Where are the electrons of Tb¹¹⁺?

Tb¹¹⁺ (xenon-like terbium) has 54 electrons and a fixed nucleus, with H = Σᵢ(−½∇ᵢ² − 65/rᵢ) + W (continuum, nonrelativistic, atomic units), where W sums 1/rᵢⱼ over 1431 pairs. Let n count the electrons within R of the nucleus. Bound ⟨n⟩ in an exact ground state, of energy E, for R = 0.031, 0.11, 0.34, 0.74 and 1.3 bohr.

Bounds are rounded outwards (lower ones down, upper ones up). The gap and percentages come from the printed numbers.

The Hartree–Fock determinant [Kr] 4d¹⁰ 4f⁶ 5s² ⁷F gives E ≤ −11192. So for any number t, a lower bound L on H + tn gives, in the ground state, t⟨n⟩ ≥ L − E ≥ L + 11192. Smearing the 54 electrons to Gaussians of width s lowers their repulsion, and their difference from a screening charge (charges q shaped like exp(−r²/a²)) has a positive Coulomb energy. Dropping that square gives Onsager's inequality W ≥ Σᵢu(rᵢ) − D, with u(r) = maxₛ[Σq erf(r/√(a² + s²))/r − 1/(√(2π)s)] and D = ΣΣqq′/√(π(a² + a′²)). That leaves independent electrons, whose lowest levels we add up. At t = 0, (q, a) = (1.8, 0.023), (6.3, 0.068), (17, 0.18), (28.5, 0.53) gives D ≤ 4002.56 (the unrounded sum of self-energies near 56.2, 233, 641, 611 and cross terms near 178, 190, 109, 628, 379, 977). At a few radii, with one term for each Gaussian and the smeared electron's self-energy last, adding the terms as rounded:

r | best s | u(r) | screened charge 65 − ru
0.01 | 0.015 | 71 + 101 + 106 + 61 − 27 = 312 | 61.9
0.03 | 0.020 | 50 + 95 + 105 + 61 − 20 = 291 | 56.3
0.1 | 0.041 | 18.0 + 58.3 + 94.6 + 59.8 − 9.7 = 221.0 | 42.9
0.3 | 0.098 | 6.0 + 21.0 + 54.5 + 54.0 − 4.1 = 131.4 | 25.6
1 | 0.33 | 1.80 + 6.30 + 17.00 + 27.83 − 1.21 = 51.72 | 13.3
3 | 1.3 | 0.60 + 2.10 + 5.66 + 9.48 − 0.31 = 17.53 | 12.4

Lower bounds on the filled levels of −½∇² − 65/r + u are 1s² −1814.56, 2s² −299.61, 2p⁶ −286.97, 3s² −73.10, 3p⁶ −67.22, 3d¹⁰ −55.97, 4s² −20.64, 4p⁶ −18.25, 4d¹⁰ −13.86, 5s² −8.27, 4f⁶ −8.26, so E ≥ −7414.86 − 4002.56 ≥ −11418. That gap, 226 or 2.0% of the upper bound's size, gets divided by t, so t can't be small, while a large t distorts the atom.

The term tn is a barrier of radius R for t > 0, which bounds the count from below, and a well for t < 0, which bounds it from above. The screening is refitted each time. The table has the best t tried from a round series, and, if that gives information, a smaller and a larger one.

R | t | L | count
0.031 | 500 | −10485 | ≥ 1.4
0.031 | 1000 | −9665 | ≥ 1.5
0.031 | 2000 | −8461 | ≥ 1.3
0.031 | −500 | −12471 | ≤ 2.6
0.031 | −1000 | −13673 | ≤ 2.5
0.031 | −2000 | −16760 | ≤ 2.8
0.11 | 100 | −10481 | ≥ 7.1
0.11 | 200 | −9659 | ≥ 7.6
0.11 | 500 | −8101 | ≥ 6.1
0.11 | −70 | −12144 | ≤ 13.6
0.11 | −150 | −13058 | ≤ 12.5
0.11 | −300 | −15077 | ≤ 13.0
0.34 | 30 | −10592 | ≥ 20.0
0.34 | 70 | −9620 | ≥ 22.4
0.34 | 150 | −8462 | ≥ 18.2
0.34 | −20 | −12010 | ≤ 40.9
0.34 | −50 | −13006 | ≤ 36.3
0.34 | −100 | −15038 | ≤ 38.5
0.74 | 15 | −10783 | ≥ 27.2
0.74 | 30 | −10266 | ≥ 30.8
0.74 | 70 | −9109 | ≥ 29.7
0.74 | −700 | −49050 | ≤ 54.1 (no information)
1.3 | 15 | −10688 | ≥ 33.6
1.3 | 30 | −10100 | ≥ 36.4
1.3 | 70 | −8938 | ≥ 32.2
1.3 | −700 | −49213 | ≤ 54.4 (no information)

For the barrier of height 70 and radius 0.34, (q, a) = (2.1, 0.025), (7.6, 0.077), (10.6, 0.23), (33.4, 0.61) gives D ≤ 3208.20 and, per electron, the lower bounds 1s² −1782.10, 2s² −261.78, 2p⁶ −250.38, 3s² −41.86, 3p⁶ −35.70, 3d¹⁰ −23.81, 4s² −16.39, 4p⁶ −13.98, 4d¹⁰ −9.50, 4f⁸ −9.17, so H + tn ≥ −6411.08 − 3208.20 ≥ −9620. Hence ⟨n⟩ ≥ (−9620 + 11192)/70 ≥ 22.4. Keeping the screening of t = 0 would give only 19.7.

For the well of depth 50 and radius 0.34, (q, a) = (1.8, 0.023), (6, 0.066), (28.4, 0.21), (17.6, 0.46) gives D ≤ 4844.98 and, per electron, the lower bounds 1s² −1838.34, 2s² −324.65, 2p⁶ −311.73, 3s² −98.25, 3p⁶ −92.67, 3d¹⁰ −81.88, 4s² −18.89, 4p⁶ −16.68, 4f¹⁴ −14.44, 4d⁴ −13.20, so H + tn ≥ −8160.50 − 4844.98 ≥ −13006. Hence ⟨n⟩ ≤ (−13006 + 11192)/(−50) ≤ 36.3. Keeping the screening of t = 0 would give only 38.5.

Taking the best rows, and that the count lies between 0 and 54:

R | subshells with ⟨r⟩ < R | determinant's count | certified count | enclosed charge 65 − ⟨n⟩
0.031 | 1s | 2.0 | 1.5 to 2.5 | 62.5 to 63.5
0.11 | 1s 2s 2p | 9.8 | 7.6 to 12.5 | 52.5 to 57.4
0.34 | 1s 2s 2p 3s 3p 3d | 28.1 | 22.4 to 36.3 | 28.7 to 42.6
0.74 | 1s 2s 2p 3s 3p 3d 4s 4p 4d 4f | 46.0 | 30.8 to 54.0 | 11.0 to 34.2
1.3 | 1s 2s 2p 3s 3p 3d 4s 4p 4d 4f 5s | 52.9 | 36.4 to 54.0 | 11.0 to 28.6

The intervals span 50%, 50%, 49%, 50% and 33% of the determinant's counts. On average at most 17.6 electrons lie beyond 1.3 bohr.